Temple and Schur bounds for Cu₄ as a triangle with a dangling site

All 4 sites are Cu²⁺ (s = 1/2). H = Σ J Sᵢ·Sⱼ over 4 bonds (model values, cm⁻¹):
J = 30 on 2–3
J = 26 on 1–2
J = 20 on 1–3
J = 9 on 3–4
Bound E(S), the lowest energy of total spin S, and find the ground state's spin.

Bounds are rounded outwards (lower ones down, upper ones up), and the terms of Schur's sum are rounded up. Errors and differences come from the printed numbers.

With S(…) summing spins, H is H₀ = 20 S₁·S₃ + 26 S(1,3)·S₂ plus V = 4 S₂·S₃ + 9 S₃·S₄. If S(1,3) and S(1,2,3) have spins a and b, H₀ has Kambe's levels ε = −3 a(a+1) + 13 b(b+1) − 24.75. Piece by piece,
  4 S₃·S(2,4) ≥ −4×(1/2)×(1 + 1) = −4
  5 S₃·S₄ ≥ −5×(1/2)×(1/2 + 1) = −3.75
Pairs in several pieces get their full J: 5 + 4 = 9 on 3–4. So V ≥ −4 − 3.75 = −7.75.

By Weyl, a sector's nth level is at least its nth ε − 7.75; ρ is this bound for n = 2. Its first Kambe state has ⟨H⟩ = η ≥ E, where each bond of V adds J × projection factors × the dot product of the groups it joins. V's squared elements w to other states follow from 6j symbols, and only nonzero ones are listed. Temple gives E ≥ η − Σw/(ρ − η) if η < ρ. The Schur complement gives E ≥ L if L < ρ and Σ w/(ε − 7.75 − L) ≤ η − L.

S = 1, 3 multiplets: (a, b) = (1, 1/2) at ε = −21, (0, 1/2) at −15, (1, 3/2) at 18.
  η = −21 + 4×(1/2)×(−1) + 9×(2/3)×(1/4) = −21.5, and ρ = −22.75.
  To (0, 1/2) at −15: w = (3×4 + 9)²×1/48 = 9.1875
  To (1, 3/2) at 18: w = 9²×1/18 = 4.5
  Temple fails, as η ≥ ρ.
  Schur: L = −25.28 works, as 9.1875/2.53 + 4.5/35.53 ≤ 3.632 + 0.127 = 3.759 ≤ 3.78.

S = 0, 2 multiplets: (a, b) = (1, 1/2) at ε = −21, (0, 1/2) at −15.
  η = −21 + 4×(1/2)×(−1) + 9×(2/3)×(−3/4) = −27.5, and ρ = −22.75.
  To (0, 1/2) at −15: w = (4 − 9)²×3/16 = 4.6875
  Temple: E ≥ −27.5 − 4.6875/4.75 ≥ −28.49.
  Schur: L = −28.34 works, as 4.6875/5.59 ≤ 0.839 ≤ 0.84.

Diagonalization certifies −22.989 ≤ E(1) ≤ −22.988. Errors from that upper end, relative to η − E ≈ −21.5 + 22.988 = 1.488, with Schur and Ritz keeping the lowest Kambe states exactly:
  Weyl: ≥ −28.75 (387%)
  1 state: ≥ −25.28 (154%), ≤ −21.5 (100%)
  2 states: ≥ −23.034 (3.1%), ≤ −22.69 (20%)
Second-order perturbation theory, −21.5 − 9.1875/6 − 4.5/39 ≈ −23.15, is too low by 11% of η − E.

For other spins Weyl gives E(2) ≥ 10.25 from (1, 3/2). So S = 0 is lowest, by between −22.989 + 27.5 = 4.511 and −22.988 + 28.34 = 5.352 cm⁻¹.